Three-index conditions on a few orbitals: 1-aminobutadiene (C₄H₇N) with its H1–C1–C2–C3 dihedral at 80°, (6e, 5o)

The model geometry is C1, with these bond lengths in Å: C1–C2 1.33; C2–C3 1.44; C3–C4 1.34; C4–N 1.38; C1–H1 1.08; C1–H2 1.08; C2–H3 1.08; C3–H4 1.08; C4–H5 1.08; N–H6 1.01; N–H7 1.01. Angles: C4–C3–C2 123°, C1–C2–C3 124°, N–C4–C3 125°, H4–C3–C2 117°, H3–C2–C3 116°, H5–C4–C3 121°, H1–C1–C2 122°, H2–C1–C2 122°, H6–N–C4 115°, H7–N–C4 117°. Dihedrals: C4–C3–C2–C1 179°, N–C4–C3–C2 175°, H4–C3–C2–C1 −1°, H3–C2–C3–C4 0°, H5–C4–C3–C2 0°, H1–C1–C2–C3 0°, H2–C1–C2–C3 180°, H6–N–C4–C3 16°, H7–N–C4–C3 155°. From there the two halves turn rigidly about C1–C2, until the dihedral H1–C1–C2–C3 is 80°. H is the Coulomb Hamiltonian of 6 electrons in the 5 natural orbitals of a singlet CASSCF/6-31G solution, with 16 inner orbitals kept full. This finite model is defined by its integrals in double precision, and its lower bounds say nothing about the continuum.

Orbitals (main atomic weights):
1: mixed; N 2p 67%, C4 2p 10%
2: π(C2–C3, C3–C4); C3 2p 53%, C4 2p 26%
3: nonbonding; C1 2p 48%, C2 2p 29%
4: nonbonding; C1 2p 44%, C2 2p 31%
5: π*(C2–C3, C3–C4); C3 2p 46%, C4 2p 34%

The determinant Φ with occupations |22200⟩ lies at −209.7300 hartree. E is H's lowest singlet eigenvalue, in millihartree (mEh) from there, and −E will be called the correlation energy. On which orbitals must T1 and T2′ be imposed to mend the DQG lower bound?

Energy bounds are rounded outwards (lower ones down, upper ones up). The gaps and percentages that follow come from the printed numbers.

⟨H⟩ is linear in the one- and two-electron density matrices (the moments), so its minimum under conditions that every state obeys is a lower bound, here certified in interval arithmetic. The minimizing moments are called the optimum. With annihilators a, occupations n = a†a and their total N, ⟨B†B⟩ ≥ 0 for any linear combination B of monomials aa (D), a†a† (Q) or a†a (G). For aaa (T1) or a†aa (T2), the three-electron terms cancel in ⟨B†B + BB†⟩ ≥ 0. T2′ is ⟨B†B + CC†⟩ ≥ 0, where C is of type a†aa and B adds single annihilators to it. The moments are spin-invariant, and obey the sum rules ⟨X(N − 6)⟩ = ⟨XS_z⟩ = 0 for X = 1 or a†a.

Full CI (50 singlet functions) gives a state Ψ with the leading weights |22200⟩ 0.674, |22020⟩ 0.260, |21111⟩ 0.042, |20202⟩ 0.014, |20022⟩ 0.0064, |21102⟩ 0.0011 and occupations 1.998, 1.914, 1.423, 0.577, 0.087. Ψ proves E ≤ −97.2585 and is numerically exact, so a lower bound's gap to that is its own slack. DQG gives E ≥ −99.57 in 0.1 s, a gap of 2.3115 mEh, or 2.4% of the correlation energy.

Restricted to k orbitals, T1 and T2′ are matrices with one row for each operator, or k(2k² − k + 1) spin-adapted rows. The DQG optimum, with (uncertified) occupations 1.998, 1.911, 1.435, 0.568, 0.089, violates them by over 10⁻⁵ on 4 of the 10 pairs, 10 of the 10 triples and 5 of the 5 quadruples of orbitals. An eigenvalue is the least value of a condition's mean square over B with coefficients of norm 1. Each line below adds the conditions on one of the most violated sets to DQG, or on all sets of a size at once, as separate matrices.
orbitals | rows | lowest eigenvalue | E ≥ | DQG gap closed
{2,5} | 14 | −0.0012 | −99.52 | 2.2%
{1,2} | 14 | −0.00015 | −99.56 | 0.4%
{2,4,5} | 48 | −0.0036 | −99.162 | 18%
{2,3,5} | 48 | −0.0035 | −99.201 | 16%
{3,4,5} | 48 | −0.0034 | −99.34 | 10%
{2,3,4,5} | 116 | −0.015 | −97.664 | 82%
{1,3,4,5} | 116 | −0.0043 | −99.215 | 15%
{1,2,4,5} | 116 | −0.0040 | −99.033 | 23%
{1,2,3,5} | 116 | −0.0039 | −99.003 | 25%
all pairs | 140 | – | −99.52 | 2.2%
all triples | 480 | – | −98.989 | 25%
all quadruples | 580 | – | −97.562 | 87%

Now grow the best of those quadruples, 2 [π(C2–C3, C3–C4)], 3, 4 [nonbonding] and 5 [π*(C2–C3, C3–C4)], by adding each time the orbital that exposes the lowest eigenvalue. The DQG optimum violates T1 on the set. Take B₁ = a₅↑a₄↓a₂↑ and B₂ = a₄↓a₄↑a₃↑ (braces are anticommutators).
rounded mean of | Ψ | DQG
{B₁†, B₁} = n₂↑n₄↓n₅↑ + (1−n₂↑)(1−n₄↓)(1−n₅↑) = 1 − n₂↑ − n₄↓ − n₅↑ + n₂↑n₄↓ + n₂↑n₅↑ + n₄↓n₅↑ | 0.0286 | 0.0208
{B₂†, B₂} = n₃↑n₄↑n₄↓ + (1−n₃↑)(1−n₄↑)(1−n₄↓) | 0.0013 | 0.0006
{B₁†, B₂} = −[n₄↓ + (1−n₄↓)]a†₂↑a†₅↑a₄↑a₃↑ = −a†₂↑a†₅↑a₄↑a₃↑ | 0.0040 | 0.0085
In the last column the cross term's size exceeds the Cauchy–Schwarz limit √(0.0208×0.0006) = 0.0035. For B = B₁ − 2B₂, ⟨B†B + BB†⟩ = 0.0208 + 4×0.0006 − 4×0.0085 = −0.0108, against 0.0178 in Ψ.
The DQG optimum violates T2′ on the set. Take B₁ = a†₄↓a₄↑a₃↑ and B₂ = a†₄↓a₅↑a₂↑.
rounded mean of | Ψ | DQG
{B₁†, B₁} = n₃↑n₄↑(1−n₄↓) + (1−n₃↑)(1−n₄↑)n₄↓ = n₄↓ + n₃↑n₄↑ − n₃↑n₄↓ − n₄↑n₄↓ | 0.0285 | 0.0208
{B₂†, B₂} = n₂↑(1−n₄↓)n₅↑ + (1−n₂↑)n₄↓(1−n₅↑) | 0.0015 | 0.0006
{B₁†, B₂} = [(1−n₄↓) + n₄↓]a†₃↑a†₄↑a₅↑a₂↑ = a†₃↑a†₄↑a₅↑a₂↑ | −0.0040 | −0.0085
In the last column the cross term's size exceeds the Cauchy–Schwarz limit √(0.0208×0.0006) = 0.0035. For B = B₁ + 2B₂, ⟨B†B + BB†⟩ = 0.0208 + 4×0.0006 − 4×0.0085 = −0.0108, against 0.0185 in Ψ. With 116 rows on {2,3,4,5} (0.2 s), E ≥ −97.664: 82% of the DQG gap is closed.

Orbital 1 [mixed] comes last. With 230 rows on {1,2,3,4,5} (0.5 s), E ≥ −97.2596: 99.95% of the DQG gap is closed, and 0.0011 mEh (0.0011% of the correlation energy) is left.

Leaving one orbital out loses part of the full gain, from DQG to T1 and T2′ on all orbitals:
orbital | occupation in Ψ | E ≥ | share of the full gain lost
1 [mixed] | 1.998 | −97.664 | 18%
2 [π(C2–C3, C3–C4)] | 1.914 | −99.215 | 85%
3 [nonbonding] | 1.423 | −99.033 | 77%
4 [nonbonding] | 0.577 | −99.003 | 75%
5 [π*(C2–C3, C3–C4)] | 0.087 | −99.109 | 80%

So 4 of the 5 orbitals, with 50% of the rows, bring 82% of what all 5 gain.